Ground-state phase diagram of the hard-core lattice gas on the simple cubic lattice

The infinite simple cubic lattice consists of the integer points (x, y, z), with metric R² = x² + y² + z². Each site has an occupation n = 0 or 1, and H = Σ V nᵢnⱼ − Σ μ nᵢ, counting each pair once, with couplings labelled by symmetry class. No two particles may form a pair of class 1.

class | R² | example | pairs per site
1 | 1 | (0,0,0) to (1,0,0) | 3
2 | 2 | (0,0,0) to (1,1,0) | 6
4 | 4 | (0,0,0) to (2,0,0) | 3

Bound the ground-state energy per site, E₀, for all real V₂, V₄ and μ.

With spatial averages θ = ⟨n⟩ and P = ⟨nᵢnⱼ⟩, the energy per site is E = −μθ + 6V₂P₂ + 3V₄P₄. An inequality that holds in every state of a small cluster can be averaged over all the cluster's symmetry images. That makes it a linear constraint on these moments in any configuration, periodic or not. Below, a, b, c, … are the values on a cluster's sites, in order, and brackets give the classes of their pairs.

On the pair a (0,0,0), b (2,0,0) [in class 4], L₁ = ⟨b(1−a)⟩ = θ − P₄ ≥ 0.
On the right triangle a (0,0,0), b (2,0,0), c (1,1,0) [ac, bc in class 2; ab in 4], the integer N = a+b−c has ⟨N⟩ = θ and ⟨N²⟩ = 3θ − 4P₂ + 2P₄, so N(N−1) ≥ 0 gives L₂ = θ − 2P₂ + P₄ ≥ 0.
On the square a (0,0,0), b (1,0,0), c (0,1,0), d (1,1,0) [ab, ac, bd, cd excluded; ad, bc in 2], N = a+b+c+d has ⟨N⟩ = 4θ and ⟨N²⟩ = 4θ + 4P₂, so (N−1)(N−2) ≥ 0 gives L₃ = 1 − 4θ + 2P₂ ≥ 0.
On the centred octahedron a (0,0,−1), b (0,−1,0), c (−1,0,0), d (0,0,0), e (1,0,0), f (0,1,0), g (0,0,1) [ad, bd, cd, de, df, dg excluded; ab, ac, ae, af, bc, be, bg, cf, cg, ef, eg, fg in 2; ag, bf, ce in 4], N = a+b+c+2d+e+f+g has ⟨N⟩ = 8θ and ⟨N²⟩ = 10θ + 24P₂ + 6P₄, so (N−2)(N−3) ≥ 0 gives L₄ = 1 − 5θ + 4P₂ + P₄ ≥ 0.
On the sites of L₄, N = a+b+c+d+e+f+g has ⟨N⟩ = 7θ and ⟨N²⟩ = 7θ + 24P₂ + 6P₄, so (N−1)(N−2) ≥ 0 gives L₅ = 1 − 7θ + 12P₂ + 3P₄ ≥ 0.

These, with the obvious P₂ ≥ 0 and P₄ ≥ 0, enclose a polytope with 6 vertices. As E is linear, its least value at a vertex bounds E₀ from below.

vertex | k with Lₖ = 0 | θ | P₂ | P₄ | E
I | 1, 2 | 0 | 0 | 0 | 0
II | 1, 2, 3 | 1/2 | 1/2 | 1/2 | (6V₂ + 3V₄ − μ)/2
III | 2, 3, 4 | 1/3 | 1/6 | 0 | (3V₂ − μ)/3
IV | 1, 3, 4, 5 | 1/4 | 0 | 1/4 | (3V₄ − μ)/4
V | 5 | 1/7 | 0 | 0 | −μ/7
VI | 4, 5 | 1/4 | 1/16 | 0 | (3V₂ − 2μ)/8

Periodic structures realize these:
I: the empty lattice.
II: particles only where x + y + z ≡ 0 mod 2 (2-site cell, rock-salt order).
III: particles only where x + y − z ≡ 0 mod 3 (3-site cell, space group P-3m1).
IV: particles only at (0,0,0), with periods (1,1,1), (1,−1,1), (−1,1,1) (4-site cell, space group Im-3m).
V: particles only where 3x + y + 2z ≡ 0 mod 7 (7-site cell, space group R-3).
VI: particles only at (0,0,0), (2,1,0), (1,2,0), (1,0,1), (3,1,1), (0,2,1), (1,1,2), (0,1,3), with periods (2,2,2), (2,−2,2), (−2,2,2) (32-site cell, space group Ia-3d).

As all 6 are realized, the bound is always exact. A realized vertex is a ground state wherever no adjacent vertex (in brackets) is lower:
I: 6V₂ + 3V₄ ≥ μ (II), 3V₂ ≥ μ (III), 3V₄ ≥ μ (IV), μ ≤ 0 (V).
II: μ ≥ 6V₂ + 3V₄ (I), μ ≥ 12V₂ + 9V₄ (III), μ ≥ 12V₂ + 3V₄ (IV).
III: μ ≥ 3V₂ (I), 12V₂ + 9V₄ ≥ μ (II), 9V₄ + μ ≥ 12V₂ (IV), 2μ ≥ 15V₂ (VI).
IV: μ ≥ 3V₄ (I), 12V₂ + 3V₄ ≥ μ (II), 12V₂ ≥ 9V₄ + μ (III), μ ≥ 7V₄ (V), V₂ ≥ 2V₄ (VI).
V: μ ≥ 0 (I), 7V₄ ≥ μ (IV), 7V₂ ≥ 2μ (VI).
VI: 15V₂ ≥ 2μ (III), 2V₄ ≥ V₂ (IV), 2μ ≥ 7V₂ (V).

The last table starts from the box in which each moment has its own range, and admits the Lₖ by cluster size. It counts the region's vertices and those that a structure realizes. The searches whose results were kept took 0.07 s, with candidate clusters and inequalities already listed.

inequalities | vertices | realized | relative volume
none | 8 | 1 | 122
up to 2 sites | 6 | 1 | 61.1
up to 3 sites | 5 | 1 | 30.5
up to 4 sites | 5 | 4 | 1.06
up to 7 sites | 6 | 6 | 1.00